Bazley's bounds for two particles on a 4-sphere, with dipolar repulsion

Two spin-½ fermions on the surface of a 4-sphere in ℝ⁵ have H = −½(∇₁² + ∇₂²) + V, with V = 50/r³ along the chord r, for unit radius. E is the second level of symmetry ¹D°, whose states are functions of r times (x₁y₂ − x₂y₁)(z₁ − z₂) + (x₁z₂ − x₂z₁)(y₁ − y₂).

Bounds are rounded outwards (lower ones down, upper ones up). Gaps come from the printed numbers.

Write the state as f(r) times the free state with orbital momenta 1 and 2. On f, H = 7 + K + V, and means ⟨…⟩ have the weight r⁷(4 − r²)² on [0, 2]. Here Krᵏ = ¼k(k + 12) rᵏ − k(k + 6) rᵏ⁻², so Kr² = −16 + 7r² and Kr⁴ = −40r² + 16r⁴. ⟨Krᵏ⟩ = 0 and ⟨r⟩ = 640/429 give ⟨r⁻³⟩ = 8/21, ⟨r⁻¹⟩ = 160/231, ⟨r²⟩ = 16/7, ⟨r³⟩ = 512/143, ⟨r⁴⟩ = 40/7, ⟨r⁵⟩ = 2048/221, ⟨r⁶⟩ = 320/21, ⟨r⁷⟩ = 8192/323, ⟨r⁸⟩ = 128/3, ⟨r⁹⟩ = 163840/2261 and ⟨r¹¹⟩ = 655360/3059.

K has eigenfunctions f₀ = 1, f₁ = 1 − (7/16)r² and f₂ = 1 − r² + (9/40)r⁴, at 0, 7 and 16, and ⟨f₁²⟩ = ⟨1 − (7/8)r² + (49/256)r⁴⟩ = 1 − 2 + 35/32 = 3/32 and ⟨f₂²⟩ = ⟨1 − 2r² + (29/20)r⁴ − (9/20)r⁶ + (81/1600)r⁸⟩ = 1 − 32/7 + 58/7 − 48/7 + 54/25 = 3/175. If P projects on the first n, Schwarz's inequality gives Bazley's V ≥ P(PV⁻¹P)⁻¹P. K plus this smaller operator is an n × n matrix with all other levels untouched, so its levels are lower bounds. V⁻¹ = r³/50 needs
⟨f₀|r³|f₀⟩ = ⟨r³⟩ = 512/143
⟨f₀|r³|f₁⟩ = ⟨r³ − (7/16)r⁵⟩ = 512/143 − 896/221 = −1152/2431
⟨f₁|r³|f₁⟩ = ⟨r³ − (7/8)r⁵ + (49/256)r⁷⟩ = 512/143 − 1792/221 + 1568/323 = 15072/46189
⟨f₀|r³|f₂⟩ = ⟨r³ − r⁵ + (9/40)r⁷⟩ = 512/143 − 2048/221 + 9216/1615 = 4608/230945
⟨f₁|r³|f₂⟩ = ⟨r³ − (23/16)r⁵ + (53/80)r⁷ − (63/640)r⁹⟩ = 512/143 − 2944/221 + 27136/1615 − 2304/323 = −16512/230945
⟨f₂|r³|f₂⟩ = ⟨r³ − 2r⁵ + (29/20)r⁷ − (9/20)r⁹ + (81/1600)r¹¹⟩ = 512/143 − 4096/221 + 59392/1615 − 73728/2261 + 165888/15295 = 2194944/37182145.
Normalized, V⁻¹ ≈ [[0.07161, −0.03095, 0.003048], [−0.03095, 0.06961, −0.03567], [0.003048, −0.03567, 0.06887]], which is inverted before rounding.
For n = 2, inverting and adding K gives [[17.2876, 7.6870], [7.6870, 24.7832]], with second eigenvalue 21.0354 + √(3.7478² + 7.6870²) ≈ 29.587. Merging all its eigenvalues, 12.483 and 29.587, with the untouched 16, 27, … leaves E − 7 ≥ 16.000.
For n = 3, inverting and adding K gives [[18.3150, 10.5203, 4.6381], [10.5203, 32.5974, 12.7917], [4.6381, 12.7917, 36.9397]], with second eigenvalue 24.229 < 27, so E − 7 ≥ 24.228.

From above, ⟨1/r³ − (7/16)/r⟩ = 8/21 − 10/33 = 6/77 and ⟨1/r³ − (7/8)/r + (49/256)r⟩ = 8/21 − 20/33 + 245/858 = 11/182 give the Ritz matrix [[19.048, 12.725], [12.725, 39.234]], with second eigenvalue 29.141 + √(10.093² + 12.725²) ≈ 45.383. Here are the bounds on E − 7, with gaps relative to V's shift of this level, about 17.4.
n | lower | upper | gap
2 | 16.000 | 45.383 | 169%
3 | 24.228 | 26.002 | 10%
4 | 24.3814 | 24.3836 | 0.013%
8 | 24.3817774 | 24.3817875 | 5.8×10⁻⁵%
16 | 24.38178237147 | 24.38178237212 | 3.7×10⁻⁹%
Inner projections and Rayleigh–Ritz on 12 powers of r, odd ones included (60 ms), give 24.38178237169 ≤ E − 7 ≤ 24.38178237200. Altogether 31.38178237169 ≤ E ≤ 31.38178237200.